Two strictly correlated electrons in a triple dot

In continuous three-dimensional space, the density ρ is a sum of normalized Gaussians ∝ exp(−a|r − R|²) with centres R on the z axis: weight 1 with a = 1 at z = 0, weight 0.5 with a = 4 at z = 2.5 and weight 0.5 with a = 0.5 at z = 4. At distance d the two electrons repel with 1/d. V is the least mean repulsion of any plan, a joint distribution of their positions with density ρ.

Bounds on V are rounded outwards (lower ones down, upper ones up). Percentages come from the printed numbers.

Let s be the distance from the z axis. Each electron has ⟨z⟩ = 1.625, a variance of 3.45 in z, and ⟨s²⟩ = 1.06. The mean d² is at most about 4(3.45 + 1.06), which would need a fixed centre of mass. As 1/d is falling and convex in d², V ≥ 0.235, which misses by 12% of V (in percentages, the best upper bound below stands for V). Independent electrons would repel by 0.567 (uncertified).

Putting them on opposite sides of the axis keeps ρ and maximizes d² = (z − z′)² + (s + s′)², which leaves a transport problem in the half-plane of (z, s). On a mesh, a plan that pairs cells gives an upper bound. A bilinear Kantorovich potential with u(r) + u(r′) ≤ 1/d everywhere gives V ≥ ∫ρu. Both allow for the curvature of 1/d, at most 2/d³, inside the cells, and for the density beyond the mesh.
cells | V ≥ | V ≤ | gap/V | time
18×6 | 0.2416 | 0.2694 | 10% | 0.2 s
30×10 | 0.2604 | 0.2669 | 2.4% | 0.5 s
48×16 | 0.26424 | 0.26611 | 0.70% | 3 s
72×24 | 0.26512 | 0.26583 | 0.27% | 26 s
108×36 | 0.26541 | 0.26572 | 0.12% | 250 s

Moving the dots, with their shapes fixed (72×24 cells):
centres | V ≥ | V ≤
0, 0.625, 1 | 0.4331 | 0.4351
0, 1.25, 2 | 0.3774 | 0.3789
0, 3.75, 6 | 0.1938 | 0.1942

The rest is uncertified, from the finest mesh. For an electron at a given z, the table has the density per unit length, the mean number to its left, its partner's mean position and distance, u on and off the axis, and half the Hartree potential on the axis, which an independent partner would give. Only the potentials' slopes are comparable.
z | per length | number to the left | partner's z | distance | u, s = 0 | u, s = 0.9 | ½v_H
−1 | 0.21 | 0.08 | 2.3 | 3.6 | 0.083 | 0.071 | 0.54
−0.5 | 0.44 | 0.24 | 2.6 | 3.4 | 0.126 | 0.110 | 0.66
0 | 0.56 | 0.50 | 3.2 | 3.7 | 0.165 | 0.149 | 0.73
0.5 | 0.44 | 0.76 | 3.9 | 4.2 | 0.190 | 0.176 | 0.72
1 | 0.21 | 0.92 | 4.1 | 4.4 | 0.211 | 0.196 | 0.67
1.5 | 0.08 | 0.99 | 3.6 | 4.2 | 0.231 | 0.211 | 0.67
2 | 0.24 | 1.05 | −0.8 | 3.6 | 0.239 | 0.199 | 0.79
2.5 | 0.63 | 1.28 | −0.5 | 3.4 | 0.202 | 0.170 | 0.91
3 | 0.33 | 1.54 | −0.03 | 3.5 | 0.159 | 0.136 | 0.76
3.5 | 0.19 | 1.65 | 0.3 | 3.9 | 0.119 | 0.104 | 0.58
4 | 0.20 | 1.75 | 0.4 | 4.2 | 0.085 | 0.075 | 0.49
4.5 | 0.18 | 1.85 | 0.5 | 4.5 | 0.057 | 0.049 | 0.43
5 | 0.12 | 1.92 | 0.7 | 4.7 | 0.032 | 0.026 | 0.37
5.5 | 0.06 | 1.97 | 1.0 | 4.8 | 0.010 | 0.005 | 0.32

The plan has a correlation coefficient of −0.62 along the axis and −0.75 across it. Its mean d² is 14.90, against the limit of 18.0, and d has mean 3.826 and spread 0.51. With 0.96 electrons below z = 1.25, both lie on one side of it with probability 0.04; the least possible is 0.04, and independence gives 0.50.